Is there a gap in a qutrit chain with the moves 01 ↔ 20, 02 ↔ 21 and 10 ↔ 22?

Each site of an infinite chain has the states |0⟩, |1⟩, |2⟩, and H = Σhᵢ, where hᵢ acts on 2 consecutive sites as P₁ + P₂ + P₃ + 2P₄, with orthogonal projectors on
P₁: 2|01⟩ − |20⟩
P₂: |02⟩ − 2|21⟩
P₃: 2|10⟩ − 3|22⟩
P₄: |12⟩
Bound Δ, the infimum of the positive spectrum over all finite defects and domain walls between zero-energy states.

All bounds are rounded outwards (lower ones down, upper ones up). The percentage width comes from the printed bounds, as does the percentage after “at least”, which is rounded down.

Up to period 3, the repeating patterns on which no term acts are 0 and 1.

Upper bounds. H maps a finite defect in such patterns only to other shapes and positions of it, and any positive level among these is at least Δ (z is the Bloch phase per step, tried at ±1). A search of hundreds of defects for low levels gave these examples:
- …000 2 111… only hops, in steps of 1. On it 5H = 5 − 2z − 2z⁻¹. At z = 1 this is 1/5.
- …000 1 000… reaches more than 1000 shapes. Keeping 3, 10, 40, 200, 1000 of them, always adding the narrowest neighbour (widths up to 2, 3, 4, 6, 7), and minimizing ⟨H²⟩/⟨H⟩, which ignores zero modes, gives Δ ≤ 0.899, 0.240, 0.0872, 0.0406, 0.0371, the last at z = −1.

On 3 sites, h₁+h₂ splits the strings on which it acts into connected classes:
001 020 102 121 210 222: [[52,−26,0,0,0,0], [−26,26,0,0,−26,0], [0,0,33,−26,0,−30], [0,0,−26,182,0,0], [0,−26,0,0,72,−30], [0,0,−30,0,−30,90]]/65, eigenvalues 0.0107, 0.241, 0.848, 1.17, …
002 021 211: [[1,−2,0], [−2,5,−2], [0,−2,4]]/5, eigenvalues 0, 3/5, 7/5
010 022 200 212: [[72,−30,−26,0], [−30,58,0,−26], [−26,0,13,0], [0,−26,0,182]]/65, characteristic polynomial 325x⁴ − 1625x³ + 2280x² − 860x + 8, eigenvalues 0.00954, 0.590, 1.51, 2.89
011 100 201 220: [[52,0,−26,0], [0,20,0,−30], [−26,0,65,−26], [0,−30,−26,58]]/65, characteristic polynomial x(x − 1)(325x² − 650x + 228), eigenvalues 0, (65 − √1261)/65, 1, (65 + √1261)/65
012 101 120 202 221: [[182,0,0,−26,0], [0,72,−26,0,−30], [0,−26,143,0,0], [−26,0,0,26,−26], [0,−30,0,−26,97]]/65, characteristic polynomial 1625x⁵ − 13000x⁴ + 37635x³ − 47060x² + 23152x − 2912, eigenvalues 0.187, 0.790, 1.79, 2.36, …
110 122: [[4,−6], [−6,35]]/13, characteristic polynomial 13x² − 39x + 8, eigenvalues (39 − √1105)/26, (39 + √1105)/26
112: 2

Lower bounds. Let εₘ be the least nonzero level of m consecutive terms with open ends. Terms more than 1 apart commute, so their products are ≥ 0, and ‖h‖ ≤ 2. Squaring the block and adding its translates, as Knabe did, then gives Δ ≥ (mεₘ − 2)/(m − 1), which no length below makes positive. More flexibly, a semidefinite program makes Σᵢⱼhᵢhⱼ/(m − |i − j|) − γΣhᵢ/m + Y⊗1 − 1⊗Y ≥ 0 on the block, where Y acts on the excited states of m − 1 terms, within each class of strings that they connect. Over all translates Y cancels and only distant products are missing, so H² ≥ γH and Δ ≥ γ.
m | largest matrix | εₘ ≥ | in the class of | unknowns in Y | γ | seconds
2 | 6 | 0.00954 | 010 | 4 | fails (≈ −1.2) | 0.02
3 | 16 | 0.00740 | 0110 | 59 | fails (≈ −0.14) | 0.03
4 | 48 | 0.00798 | 00001 | 569 | 0.0103 | 0.2
5 | 146 | 0.00822 | 000010 | 5569 | 0.0307 | 22

What mattered at m = 4. Each version of that inequality is limited by a worst block state (uncertified), whose products at distance 0, 1, … add up to about the best γ, in units of its energy. With Y = 0 it has 47, 41, 8, 4% of its energy on successive terms, whereas Y forces equal shares.
version | % of its energy in the leading parts of h | products by distance | γ
Y = 0 | P₂: 47, P₄: 26, P₃: 19, P₁: 8 | 1.261, −1.723, 0.102, 0.010 | none
no products beyond distance 1 | P₂: 34, P₄: 25, P₃: 24, P₁: 17 | 1.247, −1.519 | none
full | P₃: 40, P₂: 37, P₄: 17, P₁: 6 | 1.1698, −1.2759, 0.1054, 0.0110 | 0.0103

So 0.0307 ≤ Δ ≤ 0.0371, a width of 17% of the upper bound. The level ε₅ ≤ 0.00823, with 17, 43, 35, 4, 1% of its energy on successive terms, lies at least 73% below Δ: the ends put it inside the bulk gap.